A donor in a parabolic well and a perpendicular magnetic field

The confinement has ω_z = 0.1, and B = 0.2 lies along z. In effective atomic units and without spin, H = ½(p + A)² + 0.005z² − 1/r, with A = (−0.1y, 0.1x, 0). Enclose E, the lowest level with L_z = m = −2 and even parity under z → −z, in the 3D continuum.

Bounds, including intermediate ones, are rounded outwards (lower ones down, upper ones up), and each ε up to which W ≥ 0 is proved is rounded down. Gaps and percentages come from the printed numbers.

In this sector H = H₀ − 1/r with H₀ = ½p² + 0.005ρ² + 0.005z² − 0.2, where ρ² = x² + y². Its transverse frequency is 0.1. Its spectrum in the sector starts at E₀ = 3·0.1 + 0.5·0.1 − 0.2 = 0.15.

Dropping the harmonic terms leaves the Coulomb level n = 3, so E ≥ −1/18 − 0.2. By the diamagnetic inequality, 0.498(p + A)² − 1/r ≥ −0.5/0.996. The rest of H is at least 0.0035, so E ≥ −0.4986. The tangent 0.005ρ² ≥ 0.1519 − 1.155/ρ² turns |m| = 2 into 1.3 and n into 2.3, so dropping the well in z, E ≥ −0.1427. Giving 0.235p² to the attraction puts its level n = 3 at −(1/18)/0.47. Then H₀ − 0.235p² starts at 0.35·√0.53 − 0.2 ≥ 0.0548. Together, E ≥ −0.0635. From above, the trial function r² e^(−λr) with nℓ = 3d has ⟨H⟩ = 0.5λ² − (1/3)λ − 0.2 + 0.07/λ², and λ = 0.72 gives E ≤ −0.0457.

To prove E ≥ ε, show that H − ε has no negative eigenvalue. For a share t of the kinetic energy, write H − ε = [t(p² + λ²)/2 − 1/r] + W. The bracket is diagonal in the Sturmians, which are Coulomb functions with the common exponent λ and ⟨1/r⟩ = 1. Its entries are tλn − 1, with n = radial nodes + ℓ + 1, so only the first few are negative. If W ≥ 0, then W ≥ WP(PWP)⁻¹PW for any projector P (Aronszajn), and with P on a few Sturmians that leaves a finite matrix. For one function φ, with w = ⟨s, Wφ⟩ on each Sturmian s, the determinant changes sign, so that one negative eigenvalue is lifted, if ⟨φ, Wφ⟩ + Σw²/(tλn − 1) < 0. Sturmians left out of a table have w = 0.

Take t = 0.4027, λ = 0.8 and ε = −0.0585. Then H₀ − 0.20135p² starts at 0.35·√0.5973 − 0.2 ≥ 0.070498. That is at least ε + tλ²/2 = 0.070364, so W ≥ 0. For the single Sturmian φ with nℓ = 3d,
  Wφ = [1.43352/r − 0.4615 + 0.005ρ² + 0.005z²]φ.
The table has each operator's element between s and φ at λ = 1. By scaling, w is their sum with the weights −0.4615/0.8 = −0.576875, 0.005/0.8³ ≈ 0.00976563 and 0.005/0.8³ ≈ 0.00976563, plus 1.43352 for s = φ.
s (nℓ) | overlap | ρ² | z² | w | tλn − 1 | w²/(tλn − 1)
3d | 3 | 36 | 6 | 0.11305 | −0.03352 | −0.38127
4d | −√6/2 | −18√6 | −3√6 | 0.20419 | 0.28864 | 0.14445
5d | 0 | 36√21/7 | 6√21/7 | 0.26851 | 0.6108 | 0.11804
5g | 0 | −30√7/7 | 30√7/7 | 0 | 0.6108 | 0
6d | 0 | −9√14/7 | −3√14/14 | −0.054809 | 0.93296 | 0.0032199
6g | 0 | 3√70/7 | −3√70/7 | 0 | 0.93296 | 0
The last column and ⟨φ, Wφ⟩ = 0.11305 add up to −0.0025 < 0. That lifts the bracket's only negative entry, so E ≥ −0.0585.

Now P takes all Sturmians with n ≤ N. The upper bound is Rayleigh–Ritz's in the same shells, with its own λ, and both are checked in interval arithmetic.
N | functions | λ | t | lower | upper | gap/binding | seconds, given λ
3 | 1 | 0.8 | 0.4027 | −0.0584 | −0.045 | 0.064 | 0.01
4 | 2 | 1 | 0.3016 | −0.05837 | −0.0554 | 0.014 | 0.01
5 | 4 | 0.85 | 0.3738 | −0.058071 | −0.05720 | 0.0042 | 0.01
7 | 9 | 1 | 0.3012 | −0.058060 | −0.057982 | 3.7e-4 | 0.01
9 | 16 | 1 | 0.3012 | −0.0580510 | −0.0580419 | 4.4e-5 | 0.02
12 | 30 | 1 | 0.3012 | −0.05804667 | −0.058046231 | 2.1e-6 | 0.02
16 | 56 | 1.5 | 0.15 | −0.05804624169 | −0.05804624155 | 6.7e-10 | 0.01
The binding energy obeys 0.20804624155 ≤ E₀ − E ≤ 0.20804624169, and relative gaps use its lower end. The earlier lower bounds fall short of the best upper one by 95% (free atom), 212% (diamagnetic inequality), 41% (tangent), 2.6% (shared kinetic energy) and 0.22% (one-function projection).

The best Ritz function has ℓ = 2 alone (uncertified). Without the higher angular momenta, N = 9 gives −0.0580510 ≤ E ≤ −0.0580419.

At N = 9 and λ = 1, a small t leaves more Sturmians with tλn < 1, and a large t makes W ≥ 0 fail sooner:
t | 1/(tλ) | W ≥ 0 is proved up to ε = | lower
0.03 | 33.3 | 0.1297 | none found
0.08 | 12.5 | 0.0957 | none found
0.2 | 5.00 | 0.0130 | −0.058119
0.3012 | 3.32 | −0.05803 | −0.0580510
0.6 | 1.67 | −0.2787 | −0.279

The best Ritz function's moments (uncertified), with the first trial's in brackets, are ⟨1/r⟩ ≈ 0.229 (0.240), ⟨ρ²⟩ ≈ 22.0 (23.1) and ⟨z²⟩ ≈ 3.66 (3.86).

Other levels, bounded the same way:
sector | level | lower | upper | level − E ≥ | ≤
m = 0, even in z | 1 | −0.48568 | −0.48567 | −0.42764 | −0.42762
m = 0, odd in z | 1 | −0.03459 | −0.03457 | 0.02345 | 0.02348
m = −1, even in z | 1 | −0.13459 | −0.13457 | −0.07655 | −0.07652

The sector's lowest level of H + gρ² is concave in g, and its slope is the mean ⟨ρ²⟩. So the chords between lower bounds at ±g and E ≤ −0.05804624155 enclose that mean.
g | lower at g | lower at −g | mean ≥ | ≤
0.002 | −0.01709666423 | −0.10623565680 | 20.4 | 24.1
0.0001 | −0.05585848653 | −0.06025136590 | 21.87 | 22.06
0.00002 | −0.05760731560 | −0.05848586247 | 21.946 | 21.982
The magnetic moment is −dE/dB = 1 − 0.05⟨ρ²⟩, so it lies between −0.0991 and −0.0973.